Antiferromagnetic spin-1 bosons on the diamond chain at filling 1

Each site of the infinite diamond chain (each hub A is linked to the next through two B sites, which share a rung) holds any number of spin-1 bosons, with Cartesian components a, b, c, total number n and total spin S. An A site (1/3 of all) has 4 side bonds, and a B site has 2 side bonds and 1 rung bond.
H = −Σ_side K_ij − ½ Σ_rung K_ij + Σ u_i, with K_ij = a_i†a_j + b_i†b_j + c_i†c_j + h.c. and u = 6n(n − 1) + 1.2(S² − 2n).
Bound e, the lowest energy per site at mean density ⟨n⟩ = 1.

Bounds and percentage ranges are rounded outwards (lower ends down, upper ends up). Gaps and other percentages come from the printed numbers.

Anderson's bound writes H as a sum of overlapping cluster Hamiltonians h, each at least its lowest level. A chemical potential handles the density: replacing u by v = u − 4n shifts e by −4. Each h conserves N = Σ n, so small N can be diagonalized (levels at or near the minimum are rounded down, to certified floors). For the tail of large N, h is bounded by a sum of one-site floors, since ±K_ij ≤ n_i + n_j, and S² ≥ 0 gives u ≥ −8.4n + 6n².
A side bond, from A to B, has h = −K₁₂ + ¼v₁ + 0.4v₂. For N = 0…4 the lowest levels are 0, −2.344, −3.7474, −3.231, −1.82. For whole n the floor is 1.5n² − 4.1n ≥ 5n − 13.8 on A and 2.4n² − 5.96n ≥ 5n − 12.32 on B, so h ≥ 5N − 26.12, which is at least −1.12 from N = 5 on.
A rung bond has h = −½K₁₂ + 0.2(v₁ + v₂). For N = 0…4 the lowest levels are 0, −1.3, −2.1123, −1.706, −0.816. For whole n the floor is 1.2n² − 2.98n ≥ 3n − 7.16 on each end, so h ≥ 3N − 14.32, which is at least 0.68 from N = 5 on.
So e ≥ 4 + 4/3 × (−3.7474) + 1/3 × (−2.1123) ≥ −1.701.

Trial states bound e from above. The best Gutzwiller product of one-site states that was found has probabilities P(0), P(1), … ≈ 0.135, 0.717, 0.144, 0.004, <0.001, … with a condensate amplitude of 0.77 on A, and 0.110, 0.789, 0.100, 0.001, <0.001, … with a condensate amplitude of 0.68 on B. From its unrounded amplitudes, on-site energy 1.117 and hopping −1.54 give e ≤ −0.423. Products of clusters of 2 sites, holding 1/4 of the side bonds and 1/2 of the rung bonds, give −0.468. Matrix-product states of bond dimension 2, 4 and 8 give −0.570, −0.647 and −0.681.

In the table, a cluster's bonds first have equal weights within a class, each with its share of its ends. Then each u, n and bond gets its own weight. The chemical potential is optimized for every entry. Sectors up to the listed N (lower for a row's smaller clusters) are certified one by one, on symmetric states, which hold the lowest level by Perron–Frobenius. Gaps from the reweighted bounds to −0.681 are relative to T = 1.53, the size of the hopping energy in the matrix-product state.
clusters | sites | N ≤ | states in the largest sector | e ≥ (equal) | e ≥ (reweighted) | gap | seconds
bonds | 2, 2 | 11 | 4368 | −1.701 | −1.699 | 67% | 0.6
pairs of adjacent bonds of one class + rung bonds | 3, 3, 2 | 8 | 6582 | −1.249 | −1.212 | 35% | 1
triangles | 3 | 8 | 6582 | −1.182 | −1.182 | 33% | 0.3
two triangles on one bond | 4 | 10 | 93858 | −1.016 | −1.016 | 22% | 10

At the optimum the 4-site cluster has N = 4. Thus −1.016 ≤ e ≤ −0.681, and the Gutzwiller bound is too high by 16% to 39% of T.

With the hopping scaled by s, using reweighted triangles:
s | e ≥ | Gutzwiller e ≤
1/4 | −0.080 | 0.000
1/2 | −0.320 | 0.000
3/4 | −0.700 | −0.104
5/4 | −1.736 | −0.854
3/2 | −2.339 | −1.356
2 | −3.636 | −2.492
As e is concave in s, the true hopping energy at s = 1 is at least (−3.636 + 0.681)/1 = −2.955 and at most (−0.681 + 0.08)/0.75 < −0.801.